Ising model on the ABC-stacked triangular lattice, with J₁, J₂, J₄, J₅, J₆ and h

The infinite ABC-stacked triangular lattice consists of the integer points (x, y, z) with x − y ≡ z mod 3, with metric R² = x² + xy + y² + 4z². Each site has a spin σ = ±1, and H = Σ J σᵢσⱼ − Σ h σᵢ, counting each pair once, with couplings labelled by symmetry class.

class | R² | example | pairs per site
1 | 3 | (0,0,0) to (1,1,0) | 3
2 | 5 | (0,0,0) to (1,0,1) | 3
4 | 9 | (0,0,0) to (3,0,0) | 3
5 | 11 | (0,0,0) to (2,1,1) | 6
6 | 12 | (0,0,0) to (2,2,0) | 3

Bound the ground-state energy per site, E₀, for (J₁, J₂, J₄, J₅, J₆, h) = (6, −2, 2, 1, 1, 50), (−6, 5, 4, 1, 1, 38) and (8, −7, 4, 3, −4, 20).

With spatial averages M = ⟨σ⟩ and C = ⟨σᵢσⱼ⟩, the energy per site is E = 3J₁C₁ + 3J₂C₂ + 3J₄C₄ + 6J₅C₅ + 3J₆C₆ − hM. An inequality that holds in every state of a small cluster can be averaged over all the cluster's symmetry images. That makes it a linear constraint on these moments in any configuration, periodic or not. Below, a, b, c, … are the values on a cluster's sites, in order, and brackets give the classes of their pairs. Each step adds a constraint that the last optimum violates, and minimizes E again. The steps were picked from a wider search, with the final certificate known.

For (6, −2, 2, 1, 1, 50), E = −50M + 18C₁ − 6C₂ + 6C₄ + 6C₅ + 3C₆. Term by term, E ≥ −89 at the moments (M, C₁, C₂, C₄, C₅, C₆) = (1, −1, 1, −1, −1, −1).
On the pair a (0,0,0), b (1,1,0) [in class 1], L₁ = ⟨(1−a)(1−b)⟩ = 1 − 2M + C₁ ≥ 0. It was −2 at the last optimum; now linear programming gives E ≥ −53 at (1, 1, 1, −1, −1, −1).
On (0,0,0), (2,1,1) [in class 5], L₂ = ⟨(1−a)(1−b)⟩ = 1 − 2M + C₅ ≥ 0. It was −2; now E ≥ −41 at (1, 1, 1, −1, 1, −1).
On (0,0,0), (2,2,0) [in class 6], L₃ = ⟨(1−a)(1−b)⟩ = 1 − 2M + C₆ ≥ 0. It was −2; now E ≥ −39 at (0, −1, 1, −1, −1, −1).
On the equilateral triangle a (0,0,0), b (3,0,0), c (0,3,0) [all pairs in class 4], ⟨(a+b+c)²⟩ = 3 + 6C₄ ≥ 1, as the sum is odd, so L₄ = 1 + 3C₄ ≥ 0. It was −2; now E ≥ −35 at (0, −1, 1, −1/3, −1, −1).
On (0,0,0), (1,1,0), (1,0,1) [ab in class 1; ac, bc in 2], (a+b−c)² ≥ 1 gives L₅ = 1 + C₁ − 2C₂ ≥ 0. It was −2; now E ≥ −31 at (1, 1, 1, −1/3, 1, 1).
On (0,0,0), (3,0,0) [in class 4], L₆ = ⟨(1−a)(1−b)⟩ = 1 − 2M + C₄ ≥ 0. It was −4/3; now E ≥ −89/3 at (1/3, −1/3, 1/3, −1/3, −1/3, −1/3).
On the rhombus a (2,−1,0), b (0,0,0), c (3,0,0), d (1,1,0) [ab, ac, ad, bd, cd in 1; bc in 4], ⟨(a+b+c+d−1)²⟩ = 5 − 8M + 10C₁ + 2C₄ ≥ 1, so L₇ = 2 − 4M + 5C₁ + C₄ ≥ 0. It was −4/3; now E ≥ −28 at (1/2, 0, 1/2, 0, 0, 0).
On the tetrahedron a (2,−1,0), b (0,0,0), c (1,1,0), d (1,0,1) [ab, ac, bc in 1; ad, bd, cd in 2], ⟨(a+b+c−d−1)²⟩ = 5 − 4M + 6C₁ − 6C₂ ≥ 1, so L₈ = 2 − 2M + 3C₁ − 3C₂ ≥ 0. It was −1/2; now E ≥ −27 at (1/2, 0, 1/3, 0, 0, 0).
On the centred hexagon a (2,−1,0), b (0,0,0), c (3,0,0), d (1,1,0), e (−1,2,0), f (2,2,0), g (0,3,0) [ab, ac, ad, bd, be, cd, cf, de, df, dg, eg, fg in 1; ae, af, bc, bg, cg, ef in 4; ag, bf, ce in 6], ⟨(a+b+c+d+e+f+g−4)²⟩ = 23 − 56M + 24C₁ + 12C₄ + 6C₆ ≥ 1, so L₉ = 11 − 28M + 12C₁ + 6C₄ + 3C₆ ≥ 0. It was −3; now E ≥ −177/7 at (5/7, 3/7, 13/21, 3/7, 3/7, 3/7).
The certificate is E + 177/7 = (36/7)L₁ + 6L₂ + (9/7)L₃ + (18/7)L₆ + 2L₈ + (4/7)L₉, in which no term is negative. From above, a search of periodic cells suggests σ = −1 only where x − 2y − z ≡ 0 mod 7 (7-site cell). Per cell 6 of 21, 4 of 21, 6 of 21, 12 of 42 and 6 of 21 pairs are antiparallel, which matches the optimum, so E₀ = −177/7.
Relative to the ordering energy (a uniformly random configuration’s energy minus this one’s), 177/7, the gap went 252%, 110%, 62%, 54%, 38%, 23%, 17%, 11%, 6.8%, 0, and dropping one constraint reopens it to 6.8% (L₁), 38% (L₂), 6.8% (L₃), 6.8% (L₆), 2.3% (L₈) or 6.8% (L₉). The simpler choice of σ = −1 only where y ≡ 0 mod 4 (4-site cell) has moments (1/2, 0, 1/3, 1/3, 0, 1/3), so the certificate's nonzero terms are L₃ = 1/3 and L₆ = 1/3, and it lies (9/7)·(1/3) + (18/7)·(1/3) = 9/7 above the lower bound.

For (−6, 5, 4, 1, 1, 38), E = −38M − 18C₁ + 15C₂ + 12C₄ + 6C₅ + 3C₆. With L₁ to L₉, E ≥ −158/3 at (1/3, 1, −1, −1/3, −1/3, −1/3).
On (0,0,0), (1,0,1) [in class 2], L₁₀ = ⟨(1−a)(1−b)⟩ = 1 − 2M + C₂ ≥ 0. It was −2/3; now E ≥ −46 at (0, 1, −1, −1/3, −1, −1).
On (0,0,0), (3,0,0), (1,1,0) [ac, bc in 1; ab in 4], (a+b−c)² ≥ 1 gives L₁₁ = 1 − 2C₁ + C₄ ≥ 0. It was −4/3; now E ≥ −34 at (0, 1/3, −1, −1/3, −1, −1).
On (0,0,0), (1,1,0), (2,2,0) [ab, bc in 1; ac in 6], (a−b+c)² ≥ 1 gives L₁₂ = 1 − 2C₁ + C₆ ≥ 0. It was −2/3; now E ≥ −32 at (0, 1/3, −1, −1/3, −1, −1/3).
On (0,0,0), (0,3,0), (1,0,1) [ac in 2; ab in 4; bc in 5], (a+b+c)² ≥ 1 gives L₁₃ = 1 + C₂ + C₄ + C₅ ≥ 0. It was −4/3; now E ≥ −92/3 at (1/3, 1/3, −1/3, −1/3, −1/3, −1/3).
On the centred triangle a (0,0,0), b (3,0,0), c (1,1,0), d (0,3,0) [ac, bc, cd in 1; ab, ad, bd in 4], ⟨(a+b−c+d−1)²⟩ = 5 − 4M − 6C₁ + 6C₄ ≥ 1, so L₁₄ = 2 − 2M − 3C₁ + 3C₄ ≥ 0. It was −2/3; now E ≥ −29 at (1/4, 1/2, −1/2, 0, −1/2, 0).
On a (2,−1,0), b (0,0,0), c (−2,1,0), d (1,1,0), e (−1,2,0), f (0,3,0), g (0,−1,1), k (1,0,1), l (−1,1,1), m (0,2,1), add these lines, whose means follow the arrows:
  −(f + k + l) − 2(d + e) − 3(a + c + g) − 4m → −20M
  −(ad + ce + df + ef + gk + gl + km + lm) − 2(ab + bc + bd + be + de) → −18C₁
  2(dm + em) + bk + bl + dk + el − bg → 7C₂
  4gm + 3(ae + cd) + bf → 11C₄
  2(am + cm) + dg + eg → 6C₅
  2ac + af + cf → 4C₆
  2(ag + cg) − (dl + ek) − 2bm → 0, in a further class 3, with R² = 8
Over 2¹⁰ states the least sum is −18, so L₁₅ = 18 − 20M − 18C₁ + 7C₂ + 11C₄ + 6C₅ + 4C₆ ≥ 0. It was −5/2; now E ≥ −217/8 at (1/4, 1/2, −1/2, 0, −1/2, 5/8).
On a (2,−1,0), b (0,0,0), c (3,0,0), d (2,2,0), e (0,3,0) [ab, ac, cd, de in 1; ad, bc, be, ce in 4; ae, bd in 6], ⟨(b+c+e−a−d)²⟩ = 5 − 8C₁ + 8C₄ − 4C₆ ≥ 1, so L₁₆ = 1 − 2C₁ + 2C₄ − C₆ ≥ 0. It was −5/8; now E ≥ −188/7 at (3/7, 13/21, −1/7, 5/21, −1/7, 5/21).
The certificate is E + 188/7 = (6/7)L₂ + 9L₁₀ + (4/7)L₁₄ + (6/7)L₁₅ + (3/7)L₁₆. Take σ = −1 only where 3x − 2y + z ≡ 0, 1 mod 7 (7-site cell). Per cell 4 of 21, 12 of 21, 8 of 21, 24 of 42 and 8 of 21 pairs are antiparallel, which matches the optimum, so E₀ = −188/7.
Relative to the ordering energy, 188/7, the gap went 96%, 71%, 27%, 19%, 14%, 8.0%, 1.0%, 0, and dropping one constraint reopens it to 4.3% (L₂), 57% (L₁₀), 0.95% (L₁₄), 8.0% (L₁₅) or 1.0% (L₁₆). The simpler choice of σ = −1 only where z ≡ 0 mod 2 (2-site cell) has moments (0, 1, −1, 1, −1, 1), so the certificate's nonzero terms are L₁₄ = 2 and L₁₅ = 2, and it lies (4/7)·2 + (6/7)·2 = 20/7 above the lower bound.

For (8, −7, 4, 3, −4, 20), E = −20M + 24C₁ − 21C₂ + 12C₄ + 18C₅ − 12C₆. With L₁ to L₁₆, E ≥ −49 at (0, −1/3, 1/3, −1/3, −1, 1).
On (0,0,0), (2,2,0), (1,0,1) [ac in 2; bc in 5; ab in 6], (b+c−a)² ≥ 1 gives L₁₇ = 1 − C₂ + C₅ − C₆ ≥ 0. It was −4/3; now E ≥ −33 at (0, −1/3, 1/3, −1/3, −1, −1/3).
On a (1,−1,−1), b (2,0,−1), c (1,−2,0), d (2,−1,0), e (3,0,0), f (−2,1,0), g (−1,2,0), k (0,3,0), l (−1,1,1), m (0,2,1), add:
  −2(a + b + l + m) → −8M
  2(ab + lm) + cd + de + fg + gk → 8C₁
  −2(ac + ad + bd + be + fl + gl + gm + km) → −16C₂
  −(cf + ek) − 2dg → −4C₄
  2(af + ag + bg + bk + cl + dl + dm + em) → 16C₅
  −2(ce + cg + df + dk + eg + fk) → −12C₆
Over 2¹⁰ states the least sum is −16, so L₁₈ = 4 − 2M + 2C₁ − 4C₂ − C₄ + 4C₅ − 3C₆ ≥ 0. It was −2/3; now E ≥ −91/3 at (0, −1/3, 1/3, −1/3, −1, −5/9).
On a (1,−2,0), b (2,−1,0), c (0,0,0), d (3,0,0), e (1,1,0), f (−1,2,0), g (2,2,0), k (0,3,0), l (2,−2,1), m (0,−1,1), o (3,−1,1), p (1,0,1), r (−1,1,1), s (2,1,1), t (0,2,1), u (1,3,1), add:
  −(a + u) − 3(b + c + d + f + g + k + l + m + o + r + s + t) − 5(e + p) → −48M
  3(bd + be + ce + cf + de + dg + ef + eg + ek + fk + lo + lp + mp + mr + op + os + pr + ps + pt + rt) + 2(gk + lm) + ab + ac + bc + st + su + tu → 70C₁
  −(al + am + gu + ku) − 2(bl + bo + bp + cm + cp + cr + do + ds + ep + es + et + fr + ft + gs + kt) → −34C₂
  2(bg + ck + ls + mt) + ae + bf + cd + dk + fg + lr + mo + ot + pu + rs → 18C₄
  2(br + bt + co + cs + dt + fs) + ao + ar + du + el + em + fu + gp + kp → 20C₅
  −(ad + af + ou + ru) → −4C₆
Over 2¹⁶ states the least sum is −42, so L₁₉ = 21 − 24M + 35C₁ − 17C₂ + 9C₄ + 10C₅ − 2C₆ ≥ 0. It was −74/9; now E ≥ −421/15 at (1/3, −1/15, 1/5, −1/3, −1/3, 7/15).
On the sites of L₁₄, ⟨(a+b+c+d−1)²⟩ = 5 − 8M + 6C₁ + 6C₄ ≥ 1, so L₂₀ = 2 − 4M + 3C₁ + 3C₄ ≥ 0. It was −8/15; now E ≥ −413/15 at (1/15, −11/45, 1/45, −1/3, −31/45, 13/45).
On a (2,0,−1), b (0,1,−1), c (1,2,−1), d (1,−2,0), e (4,−2,0), f (2,−1,0), g (0,0,0), k (3,0,0), l (−2,1,0), m (1,1,0), o (4,1,0), p (−1,2,0), r (2,2,0), s (0,3,0), t (−2,4,0), u (1,4,0), v (1,0,1), w (2,1,1), β (0,2,1), add:
  −(a + b + c + v + w + β) − 2(f + g + k + p + r + s) − 3(d + e + l + o + t + u) − 4m → −40M
  5(fg + fk + gp + kr + ps + rs) + 3(fm + gm + km + mp + mr + ms) → 48C₁
  −(am + bm + cm + mv + mw + mβ) − 5(af + ak + bg + bp + cr + cs + fv + gv + kw + pβ + rw + sβ) → −66C₂
  3(de + dl + dm + em + eo + lm + lt + mo + mt + mu + ou + tu) → 36C₄
  3(ap + as + bk + br + cf + cg + fβ + gw + kβ + pw + rv + sv) + 2(ad + ao + bd + bt + co + ct + ev + ew + lv + lβ + uw + uβ) → 60C₅
  −2(dk + dp + eg + er + fl + fo + gt + ku + ls + os + pu + rt) − 7(fs + gr + kp) → −45C₆
Over 2¹⁹ states the least sum is −79, so L₂₁ = 79 − 40M + 48C₁ − 66C₂ + 36C₄ + 60C₅ − 45C₆ ≥ 0. It was −16/5; now E ≥ −5189/193 at (121/1158, −458/1737, −23/579, −458/1737, −1210/1737, 521/1737).
On a cluster of 16 sites, optimized weights (not listed), checked on all 2¹⁶ states, give L₂₂ = 152 − 146M + 216C₁ − 113C₂ + 62C₄ + 94C₅ − 37C₆ ≥ 0. It was −15019/1737; now E ≥ −187321/6987 at (1327/6987, −1225/6987, 6293/20961, −4991/20961, −483/2329, 10321/20961).
The certificate is E + 187321/6987 = (112/137)L₁₇ + (1342/2329)L₁₈ + (539/2329)L₁₉ + (395/411)L₂₀ + (1322/6987)L₂₁ + (30/2329)L₂₂. Take σ = −1 only where 5x + 2y + 7z ≡ 0, 1, 3, 5, 10, 12 mod 14 (14-site cell). Per cell 26 of 42, 16 of 42, 26 of 42, 48 of 84 and 8 of 42 pairs are antiparallel, and the moments are (1/7, −5/21, 5/21, −5/21, −1/7, 13/21), so −187321/6987 ≤ E₀ ≤ −185/7. The gap, (1342/2329)·(2/21) + (539/2329)·(8/21) + (1322/6987)·(8/7) + (30/2329)·(12/7) = 18652/48909, comes from L₁₈ = 2/21, L₁₉ = 8/21, L₂₁ = 8/7 and L₂₂ = 12/7. The search did not close it.
Relative to the ordering energy, 185/7, the gap went 85%, 25%, 15%, 6.2%, 4.2%, 1.7%, 1.4%, and dropping one constraint widens it to 1.5% (L₁₇), 2.0% (L₁₈), 1.7% (L₁₉), 2.7% (L₂₀), 3.8% (L₂₁) or 1.7% (L₂₂). The simpler choice of σ = −1 only where x − 2y + z ≡ 0, 2 mod 5 (5-site cell) has moments (1/5, −1/15, 1/5, −1/3, −1/3, 7/15), so the certificate's nonzero terms are L₁₈ = 4/15, L₁₉ = 16/5, L₂₁ = 8/5 and L₂₂ = 248/15, and it lies (1342/2329)·(4/15) + (539/2329)·(16/5) + (1322/6987)·(8/5) + (30/2329)·(248/15) = 49256/34935 above the lower bound.

The searches whose results were kept took 5 s.